He⁺ in a hard sphere with a field gradient, an electric field and a magnetic field

In atomic units and without spin, H = ½(p + A)² − 2/r − 3(2z² − x² − y²) + 7z, with A = 4(−y, x, 0), in the continuum ball r < 1, with ψ = 0 at its wall. Enclose E, the lowest level with L_z = −1. Levels are counted within that sector.

Bounds are rounded outwards (lower ones and floors down, upper ones up). Gaps come from the printed numbers.

Split off U = −3(2z² − x² − y²) + 7z + 8(x² + y²), which is at least −6 − 7 = −13 in the ball. The rest, including 4L_z, separates, and local energies bound its first levels:
level | orbital | at least | with U = −13
1 | 2p | 2.30 | −10.70
2 | 3d | 9.31 | −3.69
3 | 4f | 17.36 | 4.36
4 | 3p | 21.07 | 8.07
5 | 5g | 26.58 | 13.58

Try f = r(1 − r)Y(1, −1), where Y(ℓ, m) are normalized spherical harmonics with Condon–Shortley signs.
  (2z² − x² − y²)Y(1, −1) = r²[−(2/5)Y(1, −1) + (6√14/35)Y(3, −1)], and ⟨r²⟩ = 5/12.
  zY(1, −1) = r[(√5/5)Y(2, −1)], and ⟨r⟩ = 5/8.
  (x² + y²)Y(1, −1) = r²[(4/5)Y(1, −1) − (2√14/35)Y(3, −1)], and ⟨r²⟩ = 5/12.
With ⟨½p²⟩ = 21/2 and ⟨1/r⟩ = 7/4, E ≤ 10.5 − 3.5 − 4 + 0.5 + 8/3 ≤ 6.17, and the variance is 56.78. Temple's bound E ≥ ⟨H⟩ − variance/(ρ − ⟨H⟩) needs a floor ρ under level 2 but above ⟨H⟩, and −3.69 is too low.

To raise it, replace U by sU − 13(1 − s), so that every level rises with s. A floor ρ for one level then stays valid at larger s. There, each negative root of (H − ρ)v = μ(H − ρ)²v in a basis gives a floor ρ + 1/μ for one of the levels below (Lehmann). With 105 polynomials, and each s chosen beforehand from their Ritz values:
s | floor used | new floors, from level 1 | seconds, given the matrices
0.3 | 13.58 for level 5 | −6.07, 0.65, 8.67, 12.77 | 0.005
0.55 | 12.77 for level 4 | −2.33, 4.23, 12.21 | 0.004
1 | 12.21 for level 3 | 4.09, 10.60 | 0.004
With ρ = 10.60 as the floor for level 2, the single function f gives E ≥ 6.167 − 56.78/4.433 ≥ −7. Three orthogonal functions, each normalized, do better:
function | row of H | row of H² | coefficient
r(1 − r)Y(1, −1) | 6.17, 5.34, −1.67 | 94.80, 292.78, −51.93 | 30
r(1 − r)(r − 5/8)Y(1, −1) | 5.34, 27.21, −1.30 | 292.78, 1359.72, −93.73 | −6
r³(1 − r)Y(3, −1) | −1.67, −1.30, 22.52 | −51.93, −93.73, 930.35 | 1
That mixture has ⟨H⟩ ≈ 4548.08/937 ≈ 4.85, ⟨H²⟩ ≈ 27808.43/937 ≈ 29.68 and variance 6.16, so 3.7 ≤ E ≤ 4.9.

Lehmann's lower bound is Temple's for the best mixture. Here it and Ritz's upper bound use polynomials in r, x, y and z that vanish at the wall, and Δ ≈ 6.52 is the distance to level 2.
degree | functions | Lehmann from 10.60 | Ritz | gap/Δ | seconds, given the matrices
2 | 1 | −7 | 7 | 2.1 | 0.003
3 | 3 | 3.78 | 4.52 | 0.11 | 0.003
4 | 6 | 3.85 | 4.20 | 0.054 | 0.003
5 | 10 | 4.083 | 4.107 | 0.0037 | 0.003
6 | 15 | 4.0903 | 4.0946 | 6.6e-4 | 0.003
8 | 28 | 4.09273 | 4.09293 | 3.1e-5 | 0.004
10 | 45 | 4.0929180 | 4.0929194 | 2.1e-7 | 0.005
The first floor, −3.69, is below E itself.

The best function has ⟨2z² − x² − y²⟩ ≈ −0.0294 (f has −0.167), ⟨z⟩ ≈ −0.180 (f has 0) and ⟨x² + y²⟩ ≈ 0.241 (f has 0.333), and its largest weights are 0.8848 on Y(1, −1), 0.0937 on Y(2, −1), 0.0198 on Y(3, −1), 0.0015 on Y(4, −1) and 1.3e-4 on Y(5, −1) (uncertified).

Scaling the applied fields:
factor | steps in s | level 2's floor before | after | lower | upper
0.1 | 1 | 11.61 | 12.89 | 5.9632 | 5.9633
0.3 | 1 | 8.21 | 12.15 | 5.3784 | 5.3785
0.7 | 2 | 1.41 | 11.08 | 4.5344 | 4.5345
1 | 3 | −3.69 | 10.60 | 4.0929 | 4.0930
1.3 | 4 | −8.79 | 10.39 | 3.7142 | 3.7143